The Jordan–Wigner solution of the XY model on an open chain of five sites

Each site has a spin ½ with Pauli matrices X, Y, Z, and a string is a product of these. Enclose the lowest eigenvalue E₀ of
  (a) H = −3X₁X₂ − 3X₂X₃ − 3X₃X₄ + X₄X₅ − Y₁Y₂ − Y₂Y₃ + 2Y₃Y₄ − 3Y₄Y₅
  (b) H = 2X₁X₂ − X₂X₃ − X₃X₄ + X₄X₅ − 2Y₁Y₂ − 2Y₂Y₃ − Y₃Y₄ − 2Y₄Y₅
  (c) H = −3X₁X₂ − 3X₂X₃ − 3X₃X₄ − 3X₄X₅ − 2Y₁Y₂ − 2Y₂Y₃ − 2Y₃Y₄ − 2Y₄Y₅

Bounds, including intermediate ones, are rounded outwards (lower ones down, upper ones up). Percentages come from the rounded numbers as printed.

(a) Let aⱼ = Z₁⋯Zⱼ₋₁Xⱼ and bⱼ = Z₁⋯Zⱼ₋₁Yⱼ, which all anticommute and square to 1. Then X₁X₂ = ia₂b₁, X₂X₃ = ia₃b₂, X₃X₄ = ia₄b₃, X₄X₅ = ia₅b₄, Y₁Y₂ = ia₁b₂, Y₂Y₃ = ia₂b₃, Y₃Y₄ = ia₃b₄, Y₄Y₅ = ia₄b₅. So H = Σ Mⱼₖ iaⱼbₖ. Rotating the a's and the b's separately makes M diagonal, so the levels are Σ ±ε over its singular values ε.

Here M = [[0, −1, 0, 0, 0], [−3, 0, −1, 0, 0], [0, −3, 0, 2, 0], [0, 0, −3, 0, −3], [0, 0, 0, 1, 0]] and MMᵀ = [[1, 0, 3, 0, 0], [0, 10, 0, 3, 0], [3, 0, 13, 0, 2], [0, 3, 0, 18, 0], [0, 0, 2, 0, 1]], with characteristic polynomial x⁵ − 43x⁴ + 605x³ − 2957x² + 2394x = x(x − 19)(x − 14)(x − 9)(x − 1). Its roots x = ε² give
  ε² = 19, so ε = √19
  ε² = 14, so ε = √14
  ε² = 9, so ε = 3
  ε² = 1, so ε = 1
  ε² = 0, so ε = 0
The lowest level is −1 − 3 − √14 − √19 = −4 − √14 − √19 ≈ −12.1006.

So E₀ = −4 − √14 − √19 ≈ −12.1006, and a zero mode makes it degenerate. The term-by-term bound, −17, is 40% too low.

(b) Here M = [[0, −2, 0, 0, 0], [2, 0, −2, 0, 0], [0, −1, 0, −1, 0], [0, 0, −1, 0, −2], [0, 0, 0, 1, 0]] and MMᵀ = [[4, 0, 2, 0, 0], [0, 8, 0, 2, 0], [2, 0, 2, 0, −1], [0, 2, 0, 5, 0], [0, 0, −1, 0, 1]], with characteristic polynomial x⁵ − 20x⁴ + 136x³ − 369x² + 324x = x(x − 9)(x − 4)(x² − 7x + 9). Its roots x = ε² give
  ε² = 9, so ε = 3
  ε² = 4, so ε = 2
  ε² = 0, so ε = 0
  ε² = 7/2 − √13/2, so 1.302 < ε < 1.303
  ε² = 7/2 + √13/2, so 2.302 < ε < 2.303
The lowest level is at least −1.303 − 2 − 2.303 − 3 = −8.606 and at most −8.604.

So −8.606 ≤ E₀ ≤ −8.604, and a zero mode makes it degenerate. The term-by-term bound, −12, is 39% deeper than this lower bound.

(c) Here M = [[0, −2, 0, 0, 0], [−3, 0, −2, 0, 0], [0, −3, 0, −2, 0], [0, 0, −3, 0, −2], [0, 0, 0, −3, 0]] and MMᵀ = [[4, 0, 6, 0, 0], [0, 13, 0, 6, 0], [6, 0, 13, 0, 6], [0, 6, 0, 13, 0], [0, 0, 6, 0, 9]], with characteristic polynomial x⁵ − 52x⁴ + 942x³ − 6916x² + 17689x = x(x − 19)²(x − 7)². Its roots x = ε² give
  ε² = 19, so ε = √19, twice
  ε² = 7, so ε = √7, twice
  ε² = 0, so ε = 0
The lowest level is −√7 − √7 − √19 − √19 = −2√7 − 2√19 ≈ −14.0093.

So E₀ = −2√7 − 2√19 ≈ −14.0093, and a zero mode makes it degenerate. The term-by-term bound, −20, is 43% too low.